The best order of 8 unequal ions on a ring

8 classical particles move on a circle of radius 1: 4 of kind A (charge q = 2), 1 of kind B (charge q = 3), 2 of kind C (charge q = 4) and 1 of kind D (charge q = 6). A pair at chord distance r adds qq′/r. Find the order in the ground state, and enclose its energy E₀.

Bounds, including the cost of other orders, are rounded outwards (lower ones down, upper ones up), and the closest rival's energy down and its slack up. Percentages come from the printed bounds.

Clusters first. Each pair is best off diametrically opposite, which gives AA 6 × 2, AB 4 × 3, AC 8 × 4, AD 4 × 6, BC 2 × 6, BD 1 × 9, CC 1 × 8, CD 2 × 12. So E₀ ≥ 133. The sum of a triple's three such pair energies has the minimum (certified as below) AAA 6.928 (×4), AAB 9.206 (×6), AAC 11.437 (×12), AAD 15.816 (×6), ABC 14.893 (×8), ABD 20.409 (×4), ACC 18.276 (×4), ACD 24.912 (×8), BCC 23.051 (×1), BCD 30.938 (×2), CCD 36.823 (×1). Each pair lies in 6 triples, and dividing the total by 6 gives E₀ ≥ 151.66. The 70 clusters of 4, divided by 15, give 166.40. The 56 clusters of 5, divided by 20, give 178.77.

In a fixed cyclic order a pair's angle θ stays between 0 and 2π, and with r = 2 sin(θ/2) its energy has a second derivative of at least (1/8)qq′. Under shifts δ with Σqδ = 0, the pairs' Taylor terms ½ × (1/8)qq′(δ − δ′)² add up to (25/16)Σqδ², as Σq = 25. So trial angles with net torques G (per radian) bound their whole order by E ≥ E_trial − Σ (4/25)G²/q. Take ABACACAD at 0, 39.7, 78.9, 122.5, 166.4, 210.5, 255.3, 307.9 degrees. For each later particle, a row gives the distance, the pair energy and the torque on that particle, each calculated from the angles.
A₁ | 0.679, 8.83499, 12.2366 | 1.271, 3.1476, 1.9126 | 1.753, 4.56242, 1.2515 | 1.986, 2.01417, 0.1201 | 1.93, 4.14599, −0.5652 | 1.584, 2.52603, −0.9744 | 0.878, 13.66259, −13.9753
B₂ | 0.671, 8.94317, 12.5577 | 1.323, 9.07288, 5.1456 | 1.788, 3.35659, 0.8423 | 1.994, 6.01939, 0.2422 | 1.904, 3.15083, −0.5058 | 1.436, 12.53261, −6.0725
A₃ | 0.743, 10.77099, 13.4647 | 1.383, 2.89221, 1.5106 | 1.824, 4.38539, 0.9854 | 1.999, 2.00099, 0.0314 | 1.82, 6.59369, −1.5025
C₄ | 0.748, 10.70099, 13.2763 | 1.389, 11.51645, 5.9628 | 1.833, 4.36508, 0.9535 | 1.998, 12.01334, −0.2833
A₅ | 0.751, 10.65486, 13.1528 | 1.401, 2.85597, 1.4557 | 1.888, 6.35533, 1.1097
C₆ | 0.762, 10.49675, 12.7335 | 1.503, 15.97308, 7.0163
A₇ | 0.886, 13.54184, 13.6999
particle | G | slack
A₁ | −0.0059 | 2.8×10⁻⁶
B₂ | 0.0271 | 3.9×10⁻⁵
A₃ | −0.0193 | 3.0×10⁻⁵
C₄ | −0.0475 | 9.0×10⁻⁵
A₅ | 0.0311 | 7.7×10⁻⁵
C₆ | 0.0282 | 3.2×10⁻⁵
A₇ | −0.006 | 2.9×10⁻⁶
D₈ | −0.0077 | 1.6×10⁻⁶
The rows' pair energies sum to 38.89379 + 43.07547 + 26.64327 + 38.59586 + 19.86616 + 26.46983 + 13.54184. The minimum for ABACACAD is therefore in [207.08594, 207.08623].

trial for ABACACAD | lower | upper | gap/E₀
equal spacing | 196 | 209 | 6.3%
equilibrium rounded to 5° | 205.0 | 207.3 | 1.1%
equilibrium rounded to 1° | 206.92 | 207.10 | 0.087%
equilibrium rounded to 0.1° | 207.08594 | 207.08623 | 0.00014%
Measured from the final upper bound, the cluster bounds leave 36%, 27%, 20% and 14%.

The closest rival, AACACBAD, taken at 0, 34.5, 78.1, 122, 166.1, 215.9, 256, 308.2, has the torques −0.006, 0.002, −0.043, 0.052, −0.017, −0.003, 0.006, 0.01, so it can't go below its energy less its slack, 207.1038 − 0.0004 = 207.1034. Certifying all 54 orders (up to rotation and reflection) at their equilibria, in interval arithmetic, took 0.1 s. The table has the lowest 14 and the highest two.
rank | order | spacings, each to the nearest degree | E, at least
1 | ABACACAD | 40, 39, 44, 44, 44, 45, 53, 52 | 207.08619
2 | AACACBAD | 34, 44, 44, 44, 50, 40, 52, 52 | 207.1038
3 | ABACADAC | 39, 39, 44, 45, 53, 53, 45, 44 | 207.1198
4 | AACBACAD | 35, 44, 50, 39, 44, 45, 53, 52 | 207.1248
5 | AACABCAD | 34, 44, 44, 39, 50, 45, 53, 52 | 207.1309
6 | AABCACAD | 34, 39, 49, 44, 44, 45, 53, 52 | 207.1351
7 | AACADABC | 34, 43, 45, 53, 52, 40, 50, 43 | 207.1493
8 | AACBCAAD | 35, 44, 50, 50, 44, 35, 52, 52 | 207.1521
9 | AACCABAD | 35, 44, 55, 44, 39, 40, 52, 52 | 207.1671
10 | AACACABD | 35, 44, 44, 44, 44, 40, 59, 52 | 207.1696
11 | AABCADAC | 34, 39, 50, 45, 53, 53, 45, 43 | 207.195
12 | AACABDAC | 34, 43, 44, 40, 59, 53, 45, 43 | 207.219
13 | AABCCAAD | 34, 39, 50, 55, 44, 35, 52, 52 | 207.223
14 | AAACBCAD | 34, 34, 43, 50, 50, 45, 53, 52 | 207.225
53 | AAAABDCC | 33, 33, 33, 39, 58, 65, 56, 43 | 207.770
54 | AAAABCDC | 33, 33, 33, 39, 50, 65, 64, 44 | 207.848
The first equilibrium's energy is at most 207.08620. So 207.08619 ≤ E₀ ≤ 207.08620, and the ground state is ABACACAD. Any inequivalent order costs at least 0.017 more, about 0.0082% of E₀.